Classical Heisenberg spins on the honeycomb lattice, with J₁, J₃, J₄ and J₅

The infinite honeycomb lattice consists of the integer points (x, y) with x − y not divisible by 3, with metric R² = x² + xy + y². Each site has a classical unit vector S in three dimensions, and H = Σ J Sᵢ·Sⱼ, counting each pair once, with couplings labelled by symmetry class.

class | R² | example | pairs per site
1 | 1 | (1,0) to (0,1) | 3/2
3 | 4 | (−1,0) to (1,0) | 3/2
4 | 7 | (−2,0) to (0,1) | 3
5 | 9 | (−2,0) to (1,0) | 3

Bound the ground-state energy per site, E₀, for (J₁, J₃, J₄, J₅) = (−8, 1, 2, 1), (3, −1, 1, 1), (−3, 1, −1, 1) and (5, 3, 2, 2).

Decimal bounds are rounded outwards (lower ones down, upper ones up). The field that saturates the spins is rounded up, and gaps come from the printed bounds.

The Luttinger–Tisza method relaxes |S| = 1 on every site to ⟨|S|²⟩ = 1 on average. The energy is then a quadratic form in Fourier modes, so E₀ ≥ min λ(k), where λ is the lowest eigenvalue of Λ = ½ Σ J e^(ik·r), summed over the separations r from one sublattice to another. Here k·r = ux + vy, and the sublattices are those of (0,1) and (1,0). The nonzero upper entries are
Λ₁₁ = Λ₂₂ = J₅(cos 3u + cos(3u−3v) + cos 3v)
Λ₁₂ = (1/2)J₁(e^(i(u−v)) + e^(iv) + e^(−iu)) + (1/2)J₃(e^(2iu) + e^(−2iv) + e^(i(−2u+2v))) + (1/2)J₄(e^(i(3u−2v)) + e^(i(2u−3v)) + e^(i(u+2v)) + e^(i(−u+3v)) + e^(i(−2u−v)) + e^(i(−3u+v)))

Symmetric points of the zone, with some exact eigenvalues, are:
k₁ = (0°, 0°): (6J₅ − 3J₁ − 3J₃ − 6J₄)/2, (3J₁ + 3J₃ + 6J₄ + 6J₅)/2
k₂ = (120°, 0°): 3J₅ (×2)
k₃ = (120°, 60°): (3J₃ − J₁ − 2J₄ − 2J₅)/2, (J₁ − 3J₃ + 2J₄ − 2J₅)/2

For (−8, 1, 2, 1), in terms of each class's mean C = ⟨Sᵢ·Sⱼ⟩, the energy per site is E = −12C₁ + (3/2)C₃ + 6C₄ + 3C₅ ≥ −45/2. A squared sum of the spins a, b, c, … of a cluster is never negative, and averaging it over the cluster's symmetry images constrains these means. Brackets give the classes of its pairs. Elaborate squares can do better than simple ones, but are listed only where they match the best bound from λ.
On the 4-site cluster a (0,−1), b (1,0), c (2,0), d (0,1) [bc, bd in class 1; ab, cd in a further class 2, with R² = 3; ad in 3; ac in 4], ⟨|a − b + c + d|²⟩ = 4 − 4C₁ + 2C₃ + 2C₄, so L₁ = 2 − 2C₁ + C₃ + C₄ ≥ 0.
On the 5-site cluster a (1,−1), b (1,0), c (2,0), d (−1,1), e (0,2) [ab, bc in 1; ac, bd, be, de in 2; ad, ce in 3; ae, cd in 4], L₂ = ⟨|a − b + c + d + e|²⟩ = 5 − 4C₁ + 4C₃ + 4C₄ ≥ 0.
On a (1,−1), b (−1,0), c (1,0), d (2,0), e (0,2) [ac, cd in 1; ab, ad, ce in 2; bc, de in 3; ae, be in 4; bd in 5], ⟨|a + b − 2c + d + e|²⟩ = 8 − 8C₁ − 2C₃ + 4C₄ + 2C₅, so L₃ = 4 − 4C₁ − C₃ + 2C₄ + C₅ ≥ 0.
On a (0,1), b (3,1), c (0,2), d (0,4) [ac in 1; cd in 3; bc in 4; ab, ad, bd in 5], L₄ = ⟨|2a + b − c + d|²⟩ = 7 − 4C₁ − 2C₃ − 2C₄ + 10C₅ ≥ 0. So E + 51/4 = (21/10)L₁ + (3/10)L₂ + (3/2)L₃ + (3/20)L₄ ≥ 0.
In floating point, λ = −3/2, 3, −9/2 at the symmetric points. The least found is −11.2691, at k = (35.4°, −35.4°). A grid of N steps along each reciprocal period misses at most B(2π/N)²/8, where B sums bounds on Λ's second derivatives in those phases. With B = 116/3, the grids N = 8, 64, 8192 (refined only where needed, in interval arithmetic) have the least λ = −10.7082, −11.2685, −11.2691, and so prove E₀ ≥ −13.7, −11.316, −11.2692.
Coplanar spins at azimuth k·r + φ on the site at r (one φ for each sublattice), with k = (35.4°, −35.4°), φ = (0°, −4.7°), all at polar angle 90° (as whenever none is given), have C = (0.644995, −0.007224, −0.352672, −0.467437) and E ≤ −11.2691. So −11.2692 ≤ E₀ ≤ −11.2691. Relative to the size of the upper bound, the gaps were 99.7% (bonds), 13% (squares) and 0.00089% (Luttinger–Tisza, all from the grid and rounding). The lower bound used only ⟨|S|²⟩ = 1, so it holds for every mode. The uniform mode has eigenvalue −3/2, so at magnetization M, E ≥ −11.2692 + 9.7692M², and a field h ≥ 19.54, which adds −hM, saturates the spins.

For (3, −1, 1, 1), E = (9/2)C₁ − (3/2)C₃ + 3C₄ + 3C₅ ≥ −12.
On (0,1), (3,1), (0,4) [all pairs in class 5], ⟨|a + b + c|²⟩ = 3 + 6C₅, so L₅ = 1 + 2C₅ ≥ 0.
On a (−1,0), b (1,0), c (2,0), d (0,1) [bc, bd in 1; ad, cd in 2; ab in 3; ac in 5], L₆ = ⟨|2b + c + d − a|²⟩ = 7 + 8C₁ − 4C₃ − 2C₅ ≥ 0.
On (−2,0), (1,0), (0,1) [bc in 1; ac in 4; ab in 5], L₇ = ⟨|a + b + c|²⟩ = 3 + 2C₁ + 2C₄ + 2C₅ ≥ 0. So E + 27/4 = (3/16)L₅ + (3/16)L₆ + (3/2)L₇ + (3/4)(1 − C₃) ≥ 0.
Here λ = −3, 3, −5 at the symmetric points. The least found is −5, at k₃. With B = 26, the grids N = 8, 64, 8192 each have the least λ = −5, and so prove E₀ ≥ −7.1, −5.032, −5.0001, in 0.1 s.
Collinear spins with k = (120°, 60°), φ = (0°, 120°) have C = (−1/3, 1, −1/3, −1/3) and E = −5. So −5.0001 ≤ E₀ ≤ −5. The gaps were 140% (bonds), 35% (squares) and 0.0020% (Luttinger–Tisza, all from the grid and rounding).

For (−3, 1, −1, 1), E = −(9/2)C₁ + (3/2)C₃ − 3C₄ + 3C₅ ≥ −12.
On the sites of L₆, L₈ = ⟨|a + 2b − c − d|²⟩ = 7 − 8C₁ + 4C₃ − 2C₅ ≥ 0.
On the sites of L₇, L₉ = ⟨|a + b − c|²⟩ = 3 − 2C₁ − 2C₄ + 2C₅ ≥ 0. So E + 27/4 = (3/16)L₅ + (3/16)L₈ + (3/2)L₉ + (3/4)(1 + C₃) ≥ 0.
Here λ = −3, 3, −5 at the symmetric points. The least found is −5, at k₃. With B = 26, the grids N = 8, 64, 8192 each have the least λ = −5, and so prove E₀ ≥ −7.1, −5.032, −5.0001, in 0.1 s.
Collinear spins with k = (120°, 60°), φ = (0°, −60°) have C = (1/3, −1, 1/3, −1/3) and E = −5. So −5.0001 ≤ E₀ ≤ −5. The gaps were 140% (bonds), 35% (squares) and 0.0020% (Luttinger–Tisza, all from the grid and rounding).

For (5, 3, 2, 2), E = (15/2)C₁ + (9/2)C₃ + 6C₄ + 6C₅ ≥ −24.
On a (0,−2), b (−2,0), c (1,0), d (0,1) [cd in 1; ab in 3; ac, bd in 4; ad, bc in 5], ⟨|a + b + c + d|²⟩ = 4 + 2C₁ + 2C₃ + 4C₄ + 4C₅, so L₁₀ = 2 + C₁ + C₃ + 2C₄ + 2C₅ ≥ 0. So E + 12 = 3L₁₀ + (9/2)(1 + C₁) + (3/2)(1 + C₃) ≥ 0.
Here λ = −12, 6, −2 at the symmetric points. The least found is −12, at k₁.
Collinear spins with k = (0°, 0°), φ = (0°, 180°) have C = (−1, −1, −1, 1) and E = −12. So E₀ = −12. The gaps were 100% (bonds) and 0 (squares).